Sums of squares for the XZ chain with off-diagonal exchange in a field

Each site n ∈ ℤ has a spin ½, with Pauli matrices Xₙ, Yₙ, Zₙ, and

H = Σₙ [−XₙXₙ₊₁ + 1.5 (XₙZₙ₊₁ + ZₙXₙ₊₁) + 0.5 ZₙZₙ₊₁ − 0.25 Zₙ].

Bound the ground-state energy per site, e, by writing H as a constant plus squares.

Bounds are rounded outwards (lower ones down, upper ones up). Gaps come from the printed numbers.

Term by term, e ≥ −4.75. Anticommuting terms do better, with a term shared among its translates where that helps: (−X₁X₂ + 0.75Z₁X₂ + 0.75Z₂X₃ + 0.5Z₂Z₃)² = 2.375 and (0.75X₁Z₂ + 0.75X₂Z₃)² = 1.125, which leaves −0.25Z₁, so e ≥ −0.25 − √2.375 − √1.125 ≥ −2.852.

A square A†A has a nonnegative mean, and a Pauli string's lies in [−1, 1]. Write ≃ for equality once summed over translates.
A = 3 − 3iY₁ + 6iY₂ − 7iY₃ + 3Z₂Z₃ + 6Z₃X₄ − 6Z₃Z₄ + 2Z₄Z₅ has A†A = 188 − 36Y₁Y₂ + 36X₂Z₃ − 84Y₂Y₃ − 42Z₂X₃ + 18Z₂Z₃ − 84X₃X₄ + 84X₃Z₄ + 36Z₃X₄ − 36Z₃Z₄ + 12Z₄Z₅ + 42Y₁Y₃ + 36Z₂X₄ − 36Z₂Z₄ − 24Z₃Z₅ + 12Z₂Z₃Z₄Z₅ ≃ 188 − 84X₁X₂ + 120X₁Z₂ − 120Y₁Y₂ − 6Z₁X₂ − 6Z₁Z₂ + 42Y₁Y₃ + 36Z₁X₃ − 60Z₁Z₃ + 12Z₁Z₂Z₃Z₄.
B = 3 − iY₁ + iY₂ + 6iY₃ − Z₁Z₂ − 5X₂X₃ + 2Z₂Z₃ + 4Z₃Z₄ has B†B = 93 + 2X₁Z₂ − 2Y₁Y₂ − 2Z₁X₂ − 6Z₁Z₂ − 30X₂X₃ + 64X₂Z₃ + 32Y₂Y₃ + 34Z₂X₃ + 12Z₂Z₃ + 48X₃Z₄ + 24Z₃Z₄ − 12Y₁Y₃ − 4Z₁Z₃ + 16Z₂Z₄ − 8Z₁Z₂Z₃Z₄ ≃ 93 − 30X₁X₂ + 114X₁Z₂ + 30Y₁Y₂ + 32Z₁X₂ + 30Z₁Z₂ − 12Y₁Y₃ + 12Z₁Z₃ − 8Z₁Z₂Z₃Z₄.
C = 7 − 3iY₁ + 3X₂ + 10iY₂ + 3iY₃ + 2Z₁X₂ + 4Z₁Z₂ − 7X₂X₃ + 4Z₂Z₃ has C†C = 261 + 12Z₁ + 42X₂ − 60Z₂ − 42X₃ − 12X₁X₂ − 24X₁Z₂ − 60Y₁Y₂ + 108Z₁X₂ + 16Z₁Z₂ − 98X₂X₃ + 122X₂Z₃ + 116Y₂Y₃ + 164Z₂X₃ + 56Z₂Z₃ − 18Y₁Y₃ − 28Z₁X₃ + 32Z₁Z₃ ≃ 261 − 48Z₁ − 110X₁X₂ + 98X₁Z₂ + 56Y₁Y₂ + 272Z₁X₂ + 72Z₁Z₂ − 18Y₁Y₃ − 28Z₁X₃ + 32Z₁Z₃.
The summand of H is then ≃ 0.00359 A†A + 0.0051 B†B + 0.00495 C†C − 2.44117 − 0.0124 Z₁ − 0.00094 X₁X₂ + 0.0027 X₁Z₂ + 0.0006 Y₁Y₂ + 0.01194 Z₁X₂ + 0.01214 Z₁Z₂ − 0.00048 Y₁Y₃ + 0.00936 Z₁X₃ − 0.0042 Z₁Z₃ − 0.00228 Z₁Z₂Z₃Z₄, so e ≥ −2.49821, after subtracting the sizes of the leftover strings.

Matrix-product states of bond dimension χ give e ≤ −2.308 (χ = 2), −2.3146 (χ = 4) and −2.3148 (χ = 8 to 32). From its unrounded means, the best has ⟨A†A⟩ = 13.4, ⟨B†B⟩ = 9.0 and ⟨C†C⟩ = 10. With their weights these contribute 0.048 + 0.046 + 0.050 = 0.144 to its excess of about 0.183 over −2.49821, and the leftover strings the rest. The best product state found has −2.0618, which puts the correlation energy at about 0.2530. Gaps to −2.3148 below are fractions of that.

A semidefinite program finds the best squares built from all strings, of limited length, in a window of sites, with leftover terms of H bounded by their size:

most factors | most sites spanned | window | strings | e ≥ | gap | time
1 | 1 | 4 | 13 | −3.360 | 413% | 0.01 s
1 | 1 | 12 | 37 | −3.360 | 413% | 0.02 s
2 | 2 | 4 | 40 | −2.427 | 44% | 0.03 s
2 | 2 | 10 | 112 | −2.331 | 6.4% | 0.4 s
2 | 3 | 6 | 100 | −2.337 | 8.8% | 0.2 s
3 | 3 | 4 | 112 | −2.427 | 44% | 0.1 s
3 | 3 | 6 | 208 | −2.334 | 7.6% | 2 s
2 | 3 | 10 | 184 | −2.3201 | 2.1% | 2 s

So −2.3201 ≤ e ≤ −2.3148. The lower bound comes from the row (2, 3, 10), by a separate certificate that is not printed. The row (2, 2, 10) falls from −2.331 to −2.359 when the squares may not use Yₙ anywhere, −2.347 without ZₙZₙ₊₁, −2.347 without Xₙ, −2.344 without Zₙ, −2.343 without XₙXₙ₊₁, −2.336 without XₙZₙ₊₁, −2.334 without YₙXₙ₊₁ and −2.334 without XₙYₙ₊₁. Other strings, which it uses no more than these, were not tested.

uncertified mean | best row's optimum | trial state
XₙXₙ₊₁ | 0.502 | 0.505
XₙZₙ₊₁ | −0.568 | −0.564
ZₙXₙ₊₁ | −0.568 | −0.564
ZₙZₙ₊₁ | −0.010 | 0.0004
Zₙ | 0.441 | 0.470
YₙYₙ₊₁ | 0.328 | 0.317
YₙYₙ₊₂ | 0.003 | −0.002
ZₙXₙ₊₂ | −0.280 | −0.285
ZₙZₙ₊₂ | 0.321 | 0.321